Cluster expansion of a lattice gas on the stuffed honeycomb lattice: how to share the energy among clusters

The infinite stuffed honeycomb lattice consists of the integer points (x, y), of type A where x − y is divisible by 3 and B elsewhere, with metric R² = x² + xy + y². Each site has an occupation n = 0 or 1, and H = Σ V nᵢnⱼ + Σ W nᵢnⱼnₖ − Σ μ nᵢ, counting each pair once, with couplings labelled by symmetry class. W₁ acts on every image of the equilateral triangle (0,0), (1,0), (0,1) (2 per site). W₂ acts on every image of the triangle (−1,0), (0,0), (0,1) (2 per site).

class | R² | example | pairs per site
1 | 1 | (0,0) to (1,0), A–B | 2
1′ | 1 | (1,0) to (0,1), B–B | 1
2′ | 3 | (0,0) to (1,1), A–A | 1

Bound the ground-state energy per site, E₀, for (V₁, V₁′, V₂′, W₁, W₂, μ) = (3, 3, −1, 1, 1, 11), (−6, 6, −1, 2, −1, 4) and (12, 4, 7, −3, −1, 4).

With spatial averages θ = ⟨n⟩, P = ⟨nᵢnⱼ⟩ and T = ⟨nᵢnⱼnₖ⟩, the energy per site is E = 2V₁P₁ + V₁′P₁′ + V₂′P₂′ + 2W₁T₁ + 2W₂T₂ − (1/3)μθ_A − (2/3)μθ_B. If a cluster's energy ε averages to E over its symmetry images, then E₀ ≥ min ε. Equal shares divide each coefficient by the number of such terms in the cluster. Optimized shares, from a linear program, move weight between terms that are congruent under the lattice's symmetries. Consistent marginals also allow differences of congruent products that are not in H, which average to zero too. Every bound is checked exactly on all states. The clusters need not be nested, and a site's letter also stands for its value.

sites | cluster | terms in θ_A, θ_B, P₁, P₁′, P₂′, T₁, T₂ | states up to symmetry
7 | a (1,−1), b (2,−1), c (0,0), d (1,0), e (2,0), f (0,1), g (1,1) | 3, 4, 9, 3, 3, 6, 3 | 40
8 | a (1,−1), b (0,0), c (1,0), d (2,0), e (−1,1), f (0,1), g (1,1), k (0,2) | 2, 6, 8, 5, 1, 6, 4 | 84
10 | a (1,−1), b (2,−1), c (0,0), d (1,0), e (2,0), f (−1,1), g (0,1), k (1,1), l (−1,2), m (0,2) | 4, 6, 14, 5, 5, 10, 6 | 312
13 | a (2,−1), b (0,0), c (1,0), d (2,0), e (3,0), f (0,1), g (1,1), k (2,1), l (−1,2), m (0,2), o (1,2), p (2,2), r (0,3) | 7, 6, 18, 6, 12, 12, 6 | 828

The 7-site cluster can be checked by hand. The table below lists its states up to symmetry, with their sums of the terms in θ_A, θ_B, P₁, P₁′, P₂′, T₁, T₂, and their energies.
For (3, 3, −1, 1, 1, 11), equal shares for (θ_A, θ_B, P₁, P₁′, P₂′, T₁, T₂) are (−11/9, −11/6, 2/3, 1, −1/3, 1/3, 2/3), which gives ε₁ ≥ −11/2. Adding (1/6)(a + e + f) − (1/2)d, which averages to 0, gives ε₁′ ≥ −5.
For (−6, 6, −1, 2, −1, 4), equal shares are (−4/9, −2/3, −4/3, 2, −1/3, 2/3, −2/3), which gives ε₂ ≥ −43/3. Adding (11/18)(ab + ac + be + cf + eg + fg) − (11/9)(bd + cd + dg), which averages to 0, gives ε₂′ ≥ −32/3.
For (12, 4, 7, −3, −1, 4), equal shares are (−4/9, −2/3, 8/3, 4/3, 7/3, −1, −2/3), which gives ε₃ ≥ −2. Adding (2/9)(a + e + f) − (2/3)d, which averages to 0, gives ε₃′ ≥ −4/3.

abcdefg | sums of its terms | 18ε₁ | 9ε₁′ | 9ε₂ | 18ε₂′ | 9ε₃ | 9ε₃′
0000000 | 0, 0, 0, 0, 0, 0, 0 | 0 | 0 | 0 | 0 | 0 | 0
0000001 | 1, 0, 0, 0, 0, 0, 0 | −22 | −11 | −4 | −8 | −4 | −4
0000010 | 0, 1, 0, 0, 0, 0, 0 | −33 | −15 | −6 | −12 | −6 | −4
0000011 | 1, 1, 1, 0, 0, 0, 0 | −43 | −20 | −22 | −33 | 14 | 16
0000110 | 0, 2, 0, 0, 0, 0, 0 | −66 | −30 | −12 | −24 | −12 | −8
0000111 | 1, 2, 2, 0, 0, 0, 1 | −52 | −23 | −46 | −70 | 26 | 30
0001000 | 0, 1, 0, 0, 0, 0, 0 | −33 | −21 | −6 | −12 | −6 | −12
0001001 | 1, 1, 1, 0, 0, 0, 0 | −43 | −26 | −22 | −66 | 14 | 8
0001010 | 0, 2, 0, 1, 0, 0, 0 | −48 | −27 | 6 | 12 | 0 | −4
0001011 | 1, 2, 2, 1, 0, 1, 0 | −40 | −23 | −16 | −43 | 35 | 31
0001110 | 0, 3, 0, 2, 0, 0, 0 | −63 | −33 | 18 | 36 | 6 | 4
0001111 | 1, 3, 3, 2, 0, 2, 1 | −25 | −14 | −16 | −32 | 50 | 48
0010001 | 2, 0, 0, 0, 1, 0, 0 | −50 | −25 | −11 | −22 | 13 | 13
0010011 | 2, 1, 2, 0, 1, 0, 0 | −59 | −28 | −41 | −60 | 55 | 57
0010100 | 1, 1, 0, 0, 0, 0, 0 | −55 | −26 | −10 | −20 | −10 | −8
0010101 | 2, 1, 1, 0, 1, 0, 0 | −71 | −34 | −29 | −47 | 31 | 33
0010110 | 1, 2, 1, 0, 0, 0, 0 | −76 | −35 | −28 | −45 | 8 | 12
0010111 | 2, 2, 3, 0, 1, 0, 1 | −68 | −31 | −65 | −97 | 67 | 71
0011001 | 2, 1, 2, 0, 1, 0, 0 | −59 | −34 | −41 | −126 | 55 | 49
0011011 | 2, 2, 4, 1, 1, 2, 0 | −38 | −22 | −41 | −104 | 91 | 87
0011100 | 1, 2, 1, 1, 0, 0, 0 | −58 | −32 | −10 | −42 | 20 | 16
0011101 | 2, 2, 3, 1, 1, 1, 0 | −56 | −31 | −35 | −103 | 76 | 72
0011110 | 1, 3, 2, 2, 0, 1, 0 | −55 | −29 | −4 | −19 | 41 | 39
0011111 | 2, 3, 5, 2, 1, 3, 1 | −23 | −13 | −41 | −93 | 106 | 104
0110001 | 3, 0, 0, 0, 3, 0, 0 | −84 | −42 | −21 | −42 | 51 | 51
0110011 | 3, 1, 2, 0, 3, 0, 0 | −93 | −45 | −51 | −80 | 93 | 95
0110110 | 2, 2, 2, 0, 1, 0, 0 | −92 | −43 | −47 | −72 | 49 | 53
0110111 | 3, 2, 4, 0, 3, 0, 1 | −90 | −42 | −87 | −130 | 129 | 133
0111001 | 3, 1, 3, 0, 3, 0, 0 | −81 | −45 | −63 | −192 | 117 | 111
0111011 | 3, 2, 5, 1, 3, 2, 0 | −60 | −33 | −63 | −170 | 153 | 149
0111110 | 2, 3, 4, 2, 1, 2, 0 | −53 | −28 | −29 | −80 | 97 | 95
0111111 | 3, 3, 7, 2, 3, 4, 1 | −27 | −15 | −69 | −160 | 183 | 181
1000110 | 0, 3, 0, 0, 0, 0, 0 | −99 | −45 | −18 | −36 | −18 | −12
1000111 | 1, 3, 2, 0, 0, 0, 1 | −85 | −38 | −52 | −82 | 20 | 26
1001110 | 0, 4, 0, 3, 0, 0, 0 | −78 | −39 | 30 | 60 | 12 | 12
1001111 | 1, 4, 3, 3, 0, 2, 1 | −40 | −20 | −4 | −8 | 56 | 56
1010111 | 2, 3, 4, 0, 1, 0, 2 | −77 | −34 | −89 | −134 | 79 | 85
1011111 | 2, 4, 6, 3, 1, 4, 2 | −8 | −4 | −41 | −82 | 121 | 121
1110111 | 3, 3, 6, 0, 3, 0, 3 | −75 | −33 | −129 | −192 | 159 | 165
1111111 | 3, 4, 9, 3, 3, 6, 3 | 18 | 9 | −81 | −162 | 207 | 207

For (3, 3, −1, 1, 1, 11), take particles only at (0,0), (3,0), (0,1), (1,1), (2,1), (0,3), with periods (2,2), (−2,4) (12-site 2×2 cell). Its moments (θ_A, θ_B, P₁, P₁′, P₂′, T₁, T₂) are (1, 1/4, 1/4, 0, 1, 0, 0), so E₀ ≤ −5. The table gives a lowest state of each cluster under equal shares, and its lower bounds. Gaps, in brackets, are relative to the ordering energy (a uniformly random configuration’s energy minus this one’s), −3 + 5 = 2. An entry “same” repeats the bound to its left.

sites | lowest state | equal | optimized | marginals
7 | 1000110 | −11/2 (25%) | −5 | same
8 | 11011011 | −59/9 (78%) | −46/9 (5.6%) | −5
10 | 1110110111 | −344/63 (23%) | −5 | same
13 | 1101110010111 | −223/42 (15%) | −46/9 (5.6%) | same

So E₀ = −5. On 7 sites equal shares pick 1000110, which, averaged over the cluster's symmetries, gives ⟨d⟩ = 0 but ⟨a⟩ = 1, although these are congruent. On 8 sites optimized shares still allow 01000110 (2/3) and 11011011 (1/3), which give ⟨afg⟩ = 0 but ⟨abd⟩ = 1/3.

For (−6, 6, −1, 2, −1, 4), take vacancies only where x − y ≡ 2 mod 3 (3-site cell). Its moments are (1, 1/2, 1/2, 0, 1, 0, 1/2), so E₀ ≤ −32/3. Gaps, in brackets, are relative to the ordering energy, −7/2 + 32/3 = 43/6. Consistent marginals gain nothing over optimized shares on these clusters.

sites | lowest state | equal | optimized
7 | 1110111 | −43/3 (51%) | −32/3
8 | 11011111 | −487/45 (2.2%) | −32/3
10 | 1110110111 | −733/63 (14%) | −32/3
13 | 1101111010111 | −32/3 | same

So E₀ = −32/3. On 7 sites equal shares pick 1110111, which gives ⟨bd⟩ = 0 but ⟨ab⟩ = 1.

For (12, 4, 7, −3, −1, 4), take particles only where x − y ≡ 1 mod 3 (3-site cell). Its moments are (0, 1/2, 0, 0, 0, 0, 0), so E₀ ≤ −4/3. Gaps, in brackets, are relative to the ordering energy, 23/4 + 4/3 = 85/12. Consistent marginals gain nothing over optimized shares on these clusters.

sites | lowest state | equal | optimized
7 | 1000110 | −2 (9.4%) | −4/3
8 | 10011001 | −16/9 (6.3%) | −4/3
10 | 1000110001 | −16/9 (6.3%) | −4/3
13 | 0001010000100 | −4/3 | same

So E₀ = −4/3.

The linear programs for the two largest clusters took 0.1 s on 10 sites and 0.3 s on 13 sites.